The transverse-field Ising model on a polyhedron of 4 triangles, 2 quadrilaterals, 2 pentagons and 1 hexagon, at Γ = 2

With Pauli matrices on 11 sites, H = C − Γ Σ Xᵢ and C = Σ J ZᵢZⱼ over 18 bonds:
J = 2 on 1–2, 3–4, 6–11, 8–10
J = 1 on 1–7, 1–9, 2–3, 2–9, 3–5, 4–5, 4–7, 5–6, 5–11, 6–7, 7–8, 8–9, 9–10, 10–11
Bound the lowest energy E₀.

Bounds are rounded outwards (lower ones down, upper ones up), and the values g(b) are rounded down before they are summed. Errors come from the printed bounds.

C is least, −10, in 132 configurations, such as {1,4,6,8} down, which frustrates 2–3, 2–9, 3–5, 5–11, 9–10, 10–11. So −10 − 11×2 = −32 ≤ E₀ ≤ −22, the energy with every X = 1. Give each site half of its bonds' energy, of size at most ½Σ|J|. Xᵢ anticommutes with that, so E₀ ≥ −11×√(2² + 2²) ≥ −31.113. That ignores frustration. Sharing out only 0.5C, and bounding the rest by C's minimum, E₀ ≥ −0.5×10 − 11×√(2² + 1²) ≥ −29.597.

No off-diagonal element is positive, so E₀ ≥ min Hψ/ψ over configurations, for any ψ > 0 (Barta). Take ψ = r^(C/2) with r = 0.821. If flipping site i raises C by 2bᵢ, then Hψ/ψ = Σ g(bᵢ) with g(b) = −b/2 − 2×0.821ᵇ, which is at least −2.909 at b = 4, −2.349 at 2, −2 at 0, −1.968 at −2, −2.403 at −4. The worst configuration at each value of C:
C | configurations | down spins of the worst | Hψ/ψ
−10 | 132 | {1,4,6,8} | 5g(4) + 6g(0) ≥ −26.545
−6 | 356 | {1,3,4,5,6,8} | 3g(4) + 3g(2) + 2g(0) + 3g(−2) ≥ −25.678
−2 | 582 | {1,3,6} | 3g(4) + g(2) + 4g(0) + g(−2) + 2g(−4) ≥ −25.85
2 | 504 | {2,4,5} | 2g(4) + 2g(2) + g(0) + 4g(−2) + 2g(−4) ≥ −25.194
6 | 330 | {4,6} | 2g(4) + 4g(0) + 5g(−4) ≥ −25.833
10 | 100 | {3,5} | 3g(2) + 3g(−2) + 5g(−4) ≥ −24.966
14 | 42 | {1} | g(4) + g(0) + 2g(−2) + 7g(−4) ≥ −25.666
22 | 2 | {} | 11g(−4) ≥ −26.433
So Barta's bound is E₀ ≥ −26.545.

The eigenvector certifies −25.12914 ≤ E₀ ≤ −25.12913. It has mean X ≈ 0.88, and weight ≈ 0.37 on the 132 minima of C. Optimized Barta and Rayleigh bounds, with sizes counted after symmetry, and errors from that upper end relative to the 3.12913 that it gains below −22:
  log ψ ∝ C (1 parameter): −26.533 (45%) and −25.068 (2.0%)
  a weight per bond (5 parameters): −26.238 (35%) and −25.090 (1.3%)
  + ZᵢZⱼ at distance 2 (14 parameters): −25.448 (10%) and −25.1263 (0.090%)
  + all ZᵢZⱼ (18 parameters): −25.328 (6.4%) and −25.1280 (0.036%)
  + any function of each bᵢ (24 parameters): −25.211 (2.6%) and −25.1288 (0.011%)
Minimizing ⟨H⟩ subject only to ⟨O†O⟩ ≥ 0 needs no enumeration. It gives −25.368 (7.6%; 58 moments) with O spanned by 1 and single Paulis, −25.368 (7.6%; 131 moments) with bond ZZ too and −25.141 (0.38%; 899 moments, 0.6 s) with all bond strings.

The two simple lower bounds at other fields, each retuned, with wC shared out among the sites and the rest bounded by C's minimum:
Γ | w | anticommutation ≥ | r | Barta ≥ | E₀ ≤
0.25 | 0.05 | −12.47 | 0.54 | −11.61 | −11.19
1 | 0.25 | −19.80 | 0.727 | −17.40 | −16.16
3 | 0.75 | −39.40 | 0.867 | −36.48 | −35.21
10 | 1 | −112.18 | 0.9532 | −111.28 | −110.72